A spin glass with local fields on the kagome lattice, repeating every 18 sites

The infinite kagome lattice consists of the integer points (x, y) with x and y not both even, with metric R² = x² + xy + y². Spins σ = ±1 have H = −Σ J σσ′ − Σ η σ, with bonds on the pairs at R² = 1. The couplings have periods (6,0) and (0,4). A cell's sites are a (1,0), b (3,0), c (5,0), d (0,1), e (1,1), f (2,1), g (3,1), h (4,1), i (5,1), j (1,2), k (3,2), l (5,2), m (0,3), n (1,3), o (2,3), p (3,3), q (4,3), r (5,3). Two letters name a bond, which may cross into the next cell. Unless listed, J = 1 and η = 0.

Sample 1: J = −1 on an, cm, cr, ej, fj, jm, ko, lq; η = −1 on a, e; η = 1 on c, g; η = −2 on j, l, r; η = 2 on f.
Sample 2: J = −1 on ae, ch, cr, de, il, jn, mr, pq; η = −1 on o, r; η = 1 on h, j; η = −2 on b, f; η = 2 on c.
Sample 3: J = −1 on bg, bq, cm, hi, hk, ko, mr, no, op, pq; η = −1 on f, r; η = −2 on a, j; η = 2 on p.
Sample 4: J = −1 on ej; η = 1 on q; η = −2 on c, d; η = 2 on g, p.

Bound each sample's ground-state energy per cell, E₀, over all configurations of the infinite lattice.

Per cell, E = −S + 2W, where S is the sum of the strengths |J| and |η|, and W is that sum over the broken (positive) terms. A loop with a negative product of J, or a path [a…b] with a negative product of J and its two end fields, must break one of these terms. If such loops and paths are weighted so that those through each term add to at most its strength, their total weight is at most W. Those tried here repeat no letter, paths have at most 6 terms, and loops must close in the infinite lattice.

Sample 1 has S = 48. Its shortest candidates have 3 terms ([ef], [ej], ano, jmn, kop, lqr), and the best weights give W ≥ 5. Breaking an, jm, ko, lq, e in every cell (a single letter is a field) would pay for these, but gives [aej] no break. Allowing up to 4, 5 terms (16, 44 candidates) gives 7, 8.
The certificate puts weight 1 on ano, jmn, kop, lqr, [ej], [aef], [cidl], [ghil]. So E₀ ≥ −48 + 2·8 = −32.
Setting σ = −1 only on j, l, m, n, o, r breaks ao, dl, il, jm, op, qr, a, e, so W = 8 and E₀ = −32. The shortest loops and paths proved 63% of W. A ground state can break terms with spare strength only at zero density, and here these are ad, bf, bg, bp, bq, ch, cm, cr, de, fg, fj, gk, hk, mr, pq, f, j, r.

Sample 2 has S = 46. Its shortest candidates have 3 terms ([ch], [fj], bpq, chi, dil, jmn), and the best weights give W ≥ 5. Breaking bp, ch, di, fj, jm in every cell would pay for these, but gives [bgh] no break. Allowing up to 4, 5 terms (12, 35 candidates) gives 6, 7.
The certificate puts weight 1 on bpq, chi, dil, jmn, [fj], [bgh], [feao]. So E₀ ≥ −46 + 2·7 = −32.
Setting σ = +1 only on c, e, j, m breaks ci, ef, fj, il, mn, pq, h, so W = 7 and E₀ = −32. The shortest loops and paths proved 71% of W. Strength is spare on ad, an, bf, cm, cr, de, ej, fg, gk, hk, ko, kp, lq, lr, mr, no, op, qr, b, c, r.

Sample 3 has S = 44. Its shortest candidates have 3 terms (ano, bfg, chi, ghk), and the best weights give W ≥ 4. Breaking an, bf, ch, gh in every cell would pay for these, but gives [jmr] no break. Allowing up to 4, 5, 6 terms (6, 17, 45 candidates) gives 5, 5, 6.
The certificate puts weight 1 on ano, bfg, chi, ghk, dejmrl, [jnmcr]. So E₀ ≥ −44 + 2·6 = −32.
Setting σ = +1 only on b, k, m, p breaks bf, gk, hi, jm, mn, no, so W = 6 and E₀ = −32. The shortest loops and paths proved 67% of W. Strength is spare on ad, ae, bp, bq, di, ef, fj, il, ko, kp, lq, op, pq, qr, a, f, j, p.

Sample 4 has S = 45. Its shortest candidate has 3 terms (efj), and the best weights give W ≥ 1. Breaking ef in every cell would pay for it, but gives [chg] no break. Allowing up to 4, 5 terms (4, 17 candidates) gives 3, 5.
The certificate puts weight 1 on efj, [chg], [crq], [daop], [dlqp]. So E₀ ≥ −45 + 2·5 = −35.
Setting σ = +1 on the whole cell breaks ej, c, d, so W = 5 and E₀ = −35. The shortest loops and paths proved 20% of W. Strength is spare on ae, an, bf, bg, bp, bq, ci, cm, de, di, fg, gk, hi, hk, il, jm, jn, ko, kp, lr, mn, mr, no, g.

All this took 2 s.